Quantum Max Cut on a graph with 7 vertices and 11 edges

On 7 qubits, hᵢⱼ = (1 − SWAPᵢⱼ)/2 projects on a singlet. Bound the top eigenvalue λ of Σ hᵢⱼ over the 11 edges 1–2, 2–3, 2–5, 2–6, 2–7, 3–4, 4–5, 4–6, 5–6, 5–7, 6–7.

Bounds are rounded outwards (lower ones down, upper ones up). Percentages come from the printed bounds, and the share of λ that the matching achieves is rounded down.

Any state's score bounds λ from below. A maximum cut, {1,3,5,6} | {2,4,7}, misses 2–7, 5–6, and scores 9/2 as a product state. Singlets on the matching 2–7, 3–4, 5–6 leave 1/4 on the other edges, and score 3 + 8/4 = 5.

From above, a star of d edges has Σh ≤ (d+1)/2, so the positive parts of 2⟨h⟩ − 1 form a fractional matching. Its dual, yᵢ + yⱼ ≥ 1 with y = 1 on {2,4} and 1/2 on {5,6,7} (0 elsewhere), gives λ ≤ (11 + 3.5)/2 = 7.25.

Squares of Hermitian operators are nonnegative, and expand by h² = h and {hᵢⱼ, hᵢₖ} = (hᵢⱼ + hᵢₖ − hⱼₖ)/2.
  (5 − 2(h₁₂ + h₂₃ + h₂₅ + h₂₆) − h₂₇)² = 25 − 9(h₁₂ + h₂₃ + h₂₅ + h₂₆) − 5h₂₇ − 2(h₁₃ + h₁₅ + h₁₆ + h₃₅ + h₃₆ + h₅₆) − (h₁₇ + h₃₇ + h₅₇ + h₆₇), weight 7
  (9 − 4(h₁₂ + h₂₃) − 3(h₂₅ + h₂₆) − 2h₂₇)² = 81 − 32(h₁₂ + h₂₃) − 25.5(h₂₅ + h₂₆) − 18h₂₇ − 8h₁₃ − 6(h₁₅ + h₁₆ + h₃₅ + h₃₆) − 4(h₁₇ + h₃₇) − 4.5h₅₆ − 3(h₅₇ + h₆₇), weight 6
  (2 − (h₃₄ + h₄₅ + h₄₆))² = 4 − 2(h₃₄ + h₄₅ + h₄₆) − 0.5(h₃₅ + h₃₆ + h₅₆), weight 128
  (8 − 4h₂₇ − 5(h₅₇ + h₆₇))² = 64 − 28h₂₇ − 32.5(h₅₇ + h₆₇) − 10(h₂₅ + h₂₆) − 12.5h₅₆, weight 4
  (3 − 2(h₅₆ + h₅₇ + h₆₇))² = 9 − 6(h₅₆ + h₅₇ + h₆₇), weight 17
The weighted sum is ≥ 0, with constant 7×25 + 6×81 + 128×4 + 4×64 + 17×9 = 1582. Dropping non-edges, each coefficient of −h should reach 256:
  1–2: 7×9 + 6×32 = 255, short by 1
  2–3: 7×9 + 6×32 = 255, short by 1
  2–5, 2–6: 7×9 + 6×25.5 + 4×10 = 256
  2–7: 7×5 + 6×18 + 4×28 = 255, short by 1
  3–4: 128×2 = 256
  4–5, 4–6: 128×2 = 256
  5–6: 7×2 + 6×4.5 + 128×0.5 + 4×12.5 + 17×6 = 257
  5–7, 6–7: 7×1 + 6×3 + 4×32.5 + 17×6 = 257
Since h ≤ 1, λ ≤ (1582 + 3)/256 < 6.1915.

Diagonalization certifies 5.89866 ≤ λ ≤ 5.89867. Measured from the lower end, the stars are 23% off and these squares 5.0%. At level k of a hierarchy, a semidefinite program finds the best sum of squares of degree-k polynomials in Paulis or swaps:
  Pauli level 1 (16 moments): λ ≤ 8.0001, 36% off
  swap level 1 (81 moments): λ ≤ 5.9011, 0.041% off
  Pauli level 2 (81 moments): λ ≤ 5.89893, 0.0046% off
  swap level 2 (141 moments, 0.5 s): λ ≤ 5.89867, <0.001% off

Total spin 7/2 scores 0. For each lower total spin S, the top eigenvalue, and its bound from swap level 1 with ⟨hS²⟩ = S(S+1)⟨h⟩ imposed:
  S = 5/2, irrep [6,1], dimension 7 − 1 = 6: 3.159; bound 3.159
  S = 3/2, irrep [5,2], dimension 21 − 7 = 14: 5.107; bound 5.112
  S = 1/2, irrep [4,3], dimension 35 − 21 = 14: 5.899; bound 5.901
Only S = 1/2 has a bound reaching λ.

By the printed squares alone, the matching achieves 5/6.1915 ≥ 80.7% of λ.